A particle in a convex octagon

The vertices are A(0, 0), B(7, 1), C(10, 2), D(10, 7), E(7, 9), F(5, 9), G(1, 8) and H(0, 2). Bound the lowest eigenvalue λ of the continuum −∇² with hard walls.

Bounds are rounded outwards (lower ones down, upper ones up), and mean energies are rounded up. Gaps and errors come from the printed bounds.

Each side has a linear function d that vanishes on it, and a point's distance from it is d/|∇d|.

side | function | length | value at (5, 5) | length/distance
AB | d₁ = 7y − x | 5√2 | 30 | 5/3
BC | d₂ = 3y + 4 − x | √10 | 14 | 5/7
CD | d₃ = 10 − x | 5 | 5 | 1
DE | d₄ = 41 − 2x − 3y | √13 | 16 | 13/16
EF | d₅ = 9 − y | 2 | 4 | 1/2
FG | d₆ = x + 31 − 4y | √17 | 16 | 17/16
GH | d₇ = 6x + 2 − y | √37 | 27 | 37/27
HA | d₈ = x | 2 | 5 | 2/5

The area is S = 73, the perimeter P = 33.045, and the last column adds up to Q = 7.5263. As d₁ + 3d₅ + d₆ = 58, the inradius is R ≤ 58/(5√2 + 3 + √17) ≤ 4.087. With j = 2.4048255… the first zero of J₀, the classical inequalities for convex regions give:

name | inequality | bound
Hersch | λ ≥ (π/2R)² | 0.1477
Makai | λ ≥ (πP/4S)² | 0.1263
Faber–Krahn | λ ≥ πj²/S | 0.2488
Pólya–Szegő | λ ≤ j²Q/2S | 0.2982
Pólya | λ ≤ (πP/2S)² | 0.5056

Next, |∇ψ|² = (∂yψ)² + (∂xψ)². The longest chords in these directions are (58/7)×(0, 1) (between F and (5, 5/7)) and 10×(1, 0) (between H and C). On a chord t×v, the squared derivative along v costs at least π²/t², so λ ≥ π²(49/3364 + 1/100) ≥ 0.2424.

Barta's bound is the infimum of −∇²φ/φ for a positive φ. With φ = d₁ d₃^0.9 d₄^0.2 d₅^0.4 d₆^0.6 d₇^0.6 d₈^0.4 that ratio is

0.09/d₃² + 2.08/d₄² + 0.24/d₅² + 4.08/d₆² + 8.88/d₇² + 0.24/d₈² − 1.8/(d₁d₃) + 7.6/(d₁d₄) + 5.6/(d₁d₅) + 34.8/(d₁d₆) + 15.6/(d₁d₇) + 0.8/(d₁d₈) − 0.72/(d₃d₄) + 1.08/(d₃d₆) + 6.48/(d₃d₇) + 0.72/(d₃d₈) − 0.48/(d₄d₅) − 2.4/(d₄d₆) + 2.16/(d₄d₇) + 0.32/(d₄d₈) − 1.92/(d₅d₆) − 0.48/(d₅d₇) − 7.2/(d₆d₇) − 0.48/(d₆d₈) − 2.88/(d₇d₈).

Exact Bernstein coefficients on 24 triangles show it to be at least 0.204. At (4.8, 5.7), where d = (35.1, 16.3, 5.2, 14.3, 3.3, 13, 25.1, 4.8), it is 0.2047. This bound is below Faber–Krahn's.

Crouzeix–Raviart elements prove λ₂ ≥ 0.595, so Temple's bound is mean − variance/(0.595 − mean). The trial states are d₁d₂d₃d₄d₅d₆d₇d₈ times a polynomial. The mean energy and variance below belong to the polynomial that is best for Temple, and Rayleigh's upper bound has its own.

degree | terms | mean | variance | Temple | Rayleigh | gap/Rayleigh | time
0 | 1 | 0.3263 | 0.112 | no bound | 0.3263 | – | 9 ms
1 | 3 | 0.3185 | 0.0914 | no bound | 0.3158 | – | 10 ms
2 | 6 | 0.3020 | 0.0826 | 0.0200 | 0.2865 | 93% | 10 ms
4 | 15 | 0.2944 | 0.07266 | 0.0526 | 0.2752 | 81% | 20 ms
6 | 28 | 0.2893 | 0.06231 | 0.0854 | 0.2713 | 69% | 40 ms
8 | 45 | 0.28731 | 0.05146 | 0.1200 | 0.2697 | 56% | 70 ms

Lehmann–Goerisch with 1101 quintic finite-element functions gives 0.2682725 ≤ λ ≤ 0.2682727. Measured from the latter, Temple's error at degree 8 is about 100 times Rayleigh's. At H, with 170.5°, ψ grows as r^1.06, but these polynomials as r².